An electron and a repulsive charge in a disc with a magnetic field: Temple and Lehmann bounds

In effective atomic units, H = ½(−i∇ + A)² + 1/r acts in the 2D continuum region r < 3, with ψ = 0 at r = 3. The vector potential A_φ = 0.25r describes a uniform field B = 0.5. States go as e^(imφ). Enclose E, the lowest level with m = −1. Levels are counted within that sector.

Bounds, including intermediate ones, are rounded outwards (lower ones down, upper ones up). Gaps and percentages come from the printed numbers.

If E < ρ ≤ E₂, the second level, then (H − E)(H − ρ) ≥ 0. That gives Temple's E ≥ ⟨H⟩ − variance/(ρ − ⟨H⟩) whenever ⟨H⟩ < ρ. Here ½(m/r + A_φ)² = 0.5/r² − 0.25 + 0.03125r². Since 1/r − 0.25 + 0.03125r² ≥ 0.344, and the second level without it is at least 2.734, E₂ ≥ 3.078. Rounding down, take ρ = 3.

Put r = 3x and write the radial function as r f(x). On 0 < x < 1,
  Hf = [−16x f″ − 48f′ + (96 − 72x + 81x³)f]/(288x).
The measure is x³ dx, and f needs f(1) = 0. The first three basis functions are
  f₁ = 1 − x,  Hf₁ = (1/2)/x − 7/12 + (1/4)x + (9/32)x² − (9/32)x³
  f₂ = x − x²,  Hf₂ = −(1/6)/x + 7/9 − (7/12)x + (1/4)x² + (9/32)x³ − (9/32)x⁴
  f₃ = x² − x³,  Hf₃ = −4/9 + (7/6)x − (7/12)x² + (1/4)x³ + (9/32)x⁴ − (9/32)x⁵
i, j | ⟨fᵢ, fⱼ⟩ | ⟨fᵢ, Hfⱼ⟩ | ⟨Hfᵢ, Hfⱼ⟩
1, 1 | 1/60 | 121/5376 | 29677/860160
1, 2 | 1/105 | 509/40320 | 67843/3548160
2, 2 | 1/168 | 433/48384 | 55481/2838528
1, 3 | 1/168 | 647/80640 | 125435/8515584
2, 3 | 1/252 | 313/47520 | 15546649/830269440
3, 3 | 1/360 | 7123/1330560 | 4821419/237219840

Alone, f₁ has ⟨H⟩ = 605/448 ≈ 1.350 and variance 0.2464. Subtracting 0.2464/1.65 ≈ 0.149 gives E ≥ 1.201.
The 2×2 secular equation 55296ε² − 277472ε + 273501 = 0 has roots 1.3476 and 3.6704 (rounded up), so E ≤ 1.3476. Lehmann's vector, which maximizes the Temple bound, is near
  f = 4f₁ − f₂ = 4 − 5x + x²,
  Hf = (13/6)/x − 28/9 + (19/12)x + (7/8)x² − (45/32)x³ + (9/32)x⁴,
with ⟨H⟩ = 64853/47520 ≈ 1.3648 and variance 0.2685. Subtracting 0.2685/1.635 ≈ 0.1642 gives E ≥ 1.200.
The 3×3 secular equation ε³ − 12.55682ε² + 42.60222ε − 36.65900 ≈ 0 has roots 1.3203, 3.6696 and 7.5672 (rounded up), so E ≤ 1.3203. Lehmann's vector is near
  f = 3f₁ + 12f₂ − 10f₃ = 3 + 9x − 22x² + 10x³,
  Hf = −(1/2)/x + 433/36 − (215/12)x + (929/96)x² + (1/32)x³ − (99/16)x⁴ + (45/16)x⁵,
with ⟨H⟩ = 211273/159936 ≈ 1.32098 and variance 0.004308. Subtracting 0.004308/1.679 ≈ 0.00257 gives E ≥ 1.31841.

More polynomials close the gap, which is given relative to Δ = E₂ − E ≈ 2.11:
functions | Ritz upper | Temple with Ritz's vector | Lehmann lower | gap/Δ | seconds
1 | 1.36 | 1.20 | 1.20 | 0.076 | 0.001
2 | 1.35 | 1.19 | 1.20 | 0.071 | 0.002
3 | 1.3203 | 1.3172 | 1.3185 | 8.5e-4 | 0.003
4 | 1.3202 | 1.3171 | 1.3186 | 7.6e-4 | 0.004
6 | 1.3200022 | 1.3199885 | 1.3199957 | 3.1e-6 | 0.008
8 | 1.3200018239 | 1.3200018017 | 1.3200018146 | 4.4e-9 | 0.01

The lower bound that each floor gives, with three functions (the last is min Hψ/ψ for a polynomial with one node):
floor | ρ | Lehmann
potential's minimum | 3.078 | 1.31867
local energy | 3.42 | 1.31901
At ρ = 3, raising the lower bound from 1.3185 to 1.3200018146 closes 83% of the 3-function gap.

The sector's lowest level of H + g/r is concave in g, with slope ⟨1/r⟩. Local-energy bounds put it above 1.38289 at g = 0.1, above 1.25659 at g = −0.1 and below 1.32001 at g = 0. The two chords give 0.6288 ≤ ⟨1/r⟩ ≤ 0.6342.